The order of the levels of a charge with two screening lengths

In the continuum in three dimensions, H = −½∇² + V(r) in atomic units, with V(r) = −(12e^(−r) + 10e^(−4r))/r. A level's label starts with its number of radial nodes plus ℓ + 1. In what order do the lowest levels come, and how short a proof does each step have?

Bounds are rounded outwards (lower ones down, upper ones up), and each staircase's heights away from the curve that it bounds, sometimes with an extra margin. Gaps between levels come from the printed numbers.

At a fixed energy ε, w = √r times the radial function obeys w″ = Qw in the variable ln r, with Q = (ℓ + ½)² + 2r²(V − ε). By Sturm's theorem its zeros count the sector's levels below ε, and raising Q can only remove zeros. So a staircase above Q can prove that one level is below ε, and a staircase below Q that the next is above. The table lists consecutive levels from a validated integration, with the running number of states, not counting spin. It then gives the gap to the next level, between the middles of their intervals and relative to the lower one's binding energy, a separating ε, and the fewest steps found for the two staircases, with at most 60 each and round radii.

level | E between | states | gap | ε | steps
1s | −195.3 and −195.2 | 1 | 87% | −76 | 5 + 4
2s | −25.60 and −25.59 | 2 | 8.0% | – | none found
2p | −23.56 and −23.55 | 5 | 84% | −14 | 7 + 6
3s | −3.665 and −3.664 | 6 | 22% | – | none found
3p | −2.845 and −2.844 | 9 | 56% | −1.7 | 16 + 11
3d | −1.244 and −1.243 | 14 | 86% | −0.7 | 12 + 15
4s | −0.1741 and −0.1740 | 15 | 96% | −0.06 | 39 + 44
4p | −0.007026 and −0.007025 | 18 | – | – | –

Two of these pairs of staircases are written out below. On a step of height ±k², let a be k times its length in ln r. Then y = w′/w becomes k(y + k tanh a)/(k + y tanh a) for +k², and k(y − k tan a)/(k + y tan a) for −k². A finite first step starts w at y = k, and the last step adds a zero if it's entered with y < −k. A wall is an infinitely high step, which starts w at zero or ends the count. Each row gives the radius where a step ends, its height (proved in interval arithmetic), a, the new y and the zeros so far. The proof itself uses unrounded a and y.

For 3p < −1.7, Q = 2.25 + 3.4r² − 24r e^(−r) − 20r e^(−4r), and a staircase above Q must give at least two zeros:
r | height | a | y | zeros
0.036 | 2.26 | – | 1.503 | 0
0.062 | 0.8 | 0.4862 | 1.084 | 0
0.086 | −0.1 | 0.1035 | 0.7755 | 0
0.11 | −0.83 | 0.2242 | 0.4754 | 0
0.135 | −1.49 | 0.2500 | 0.1489 | 0
0.165 | −2.09 | 0.2901 | −0.2742 | 0
0.205 | −2.72 | 0.3580 | −0.9503 | 0
0.39 | −3.42 | 1.189 | 19.77 | 1
0.72 | −5.2 | 1.398 | 0.1321 | 1
0.86 | −4.52 | 0.3778 | −0.6944 | 1
0.99 | −3.62 | 0.2678 | −1.352 | 1
1.15 | −2.22 | 0.2232 | −2.129 | 1
1.35 | −0.07 | 0.04242 | −3.250 | 1
1.7 | 4.59 | 0.4939 | −7.409 | 1
2.75 | 23.75 | 2.344 | 5.328 | 2
∞ | wall | – | – | 2

For 3d > −1.7, Q = 6.25 + 3.4r² − 24r e^(−r) − 20r e^(−4r), and a staircase below Q must give no zeros:
r | height | a | y | zeros
0.135 | 1.9 | – | 1.378 | 0
0.195 | 0.74 | 0.3163 | 1.101 | 0
0.25 | −0.05 | 0.05556 | 0.8548 | 0
0.31 | −0.68 | 0.1774 | 0.5962 | 0
0.38 | −1.16 | 0.2193 | 0.3170 | 0
0.75 | −1.56 | 0.8492 | −0.8556 | 0
0.89 | −1.09 | 0.1787 | −1.226 | 0
1.05 | −0.34 | 0.09640 | −1.609 | 0
1.25 | 0.86 | 0.1617 | −2.023 | 0
1.6 | 2.79 | 0.4123 | −2.600 | 0
∞ | 7.14 | – | k ≈ 2.672 | 0

For 3d < −0.7, Q = 6.25 + 1.4r² − 24r e^(−r) − 20r e^(−4r), and a staircase above Q must give at least one zero:
r | height | a | y | zeros
0.14 | 6.26 | – | 2.502 | 0
0.225 | 1.76 | 0.6294 | 1.580 | 0
0.3 | 0.18 | 0.1221 | 1.123 | 0
0.39 | −0.76 | 0.2287 | 0.7081 | 0
0.51 | −1.51 | 0.3296 | 0.2403 | 0
0.83 | −2.06 | 0.6990 | −0.8470 | 0
1 | −1.54 | 0.2312 | −1.357 | 0
1.2 | −0.6 | 0.1412 | −1.954 | 0
1.45 | 0.95 | 0.1845 | −2.801 | 0
1.9 | 4.47 | 0.5715 | −5.409 | 0
3.4 | 19.72 | 2.584 | 4.987 | 1
∞ | wall | – | – | 1

For 4s > −0.7, Q = 0.25 + 1.4r² − 24r e^(−r) − 20r e^(−4r), and a staircase below Q must give at most three zeros:
r | height | a | y | zeros
0.0032 | 0.11 | – | 0.3317 | 0
0.0076 | −0.08 | 0.2447 | 0.2019 | 0
0.0125 | −0.29 | 0.2680 | 0.04903 | 0
0.0185 | −0.53 | 0.2854 | −0.1614 | 0
0.0265 | −0.85 | 0.3313 | −0.5092 | 0
0.038 | −1.28 | 0.4078 | −1.239 | 0
0.055 | −1.88 | 0.5070 | −4.015 | 0
0.13 | −4.02 | 1.725 | 0.6405 | 1
0.17 | −4.88 | 0.5926 | −0.7086 | 1
0.23 | −5.9 | 0.7342 | −3.938 | 1
1.3 | −8.27 | 4.981 | 1.090 | 3
1.65 | −6.04 | 0.5859 | −0.4183 | 3
2.05 | −3.59 | 0.4113 | −1.377 | 3
2.65 | −0.22 | 0.1204 | −2.224 | 3
∞ | 5.58 | – | k ≈ 2.362 | 3